Euler–Rayleigh sums for a finite-range well on the half-line

A particle on the half-line x > 0, with ψ(0) = 0, has H = p² − λv, with ħ = 1, v = x(1 − x) for 0 < x < 1 and v = 0 beyond. Enclose the coupling λ₁ above which it has a negative level. Also bound the next such coupling λ₂ with the same symmetry.

Bounds are rounded outwards (lower ones down, upper ones up). Gaps and percentages come from the rounded numbers as printed.

Writing ψ = xf(x) makes f a radial function in 3 dimensions, with ∇²f = f″ + 2f′/x and weight x². At zero energy f ∝ 1/x outside, so f′(1) = −f(1). The regular solution of −∇²f = λvf is Σ(−λ)ᵏfₖ, with f₀ = 1, and each xⁿ in vfₖ puts xⁿ⁺²/((n + 2)(n + 3)) into fₖ₊₁. With cₖ = fₖ(1) + fₖ′(1), Σ(−λ)ᵏcₖ is entire of order ½ and equals Π(1 − λ/λⱼ). Newton's identities give sₖ = Σλⱼ⁻ᵏ, and sₖ^(−1/k) < λ₁ < sₖ₋₁/sₖ.

Order 1:
  f₁ = x³/12 − x⁴/20
  c₁ = 1/3 − 1/4 = 1/12
  s₁ = c₁ = 1/12
so λ₁ ≥ 12.

Order 2:
  f₂ = x⁶/504 − x⁷/420 + x⁸/1440
  c₂ = 1/72 − 2/105 + 1/160 = 11/10080
  s₂ = c₁s₁ − 2c₂ = 1/144 − 11/5040 = 1/210
so λ₁ ≥ 14.491 and λ₁ ≤ 17.5.

Order 3:
  f₃ = x⁹/45360 − x¹⁰/25200 + 31x¹¹/1330560 − x¹²/224640
  c₃ = 1/4536 − 11/25200 + 31/110880 − 1/17280 = 113/19958400
  s₃ = c₁s₂ − c₂s₁ + 3c₃ = 1/2520 − 11/120960 + 113/6652800 = 179/554400
so λ₁ ≥ 14.5766 and λ₁ ≤ 14.7487.

So 14.5766 ≤ λ₁ ≤ 14.7487, a gap of 1.2% of λ₁ itself. Numerically (uncertified) λ₁ ≈ 14.58221. On the same scale the lower bounds 12.0000, 14.4910 and 14.5766 miss it by 18%, 0.63% and 0.038%, and the upper bounds 17.5000 and 14.7487 by 20% and 1.1%.

Removing the first term from s₂, which works best, gives λ₂ ≥ (1/210 − 1/14.7487²)^(−1/2) ≥ 77.9, against about 141.5 (uncertified).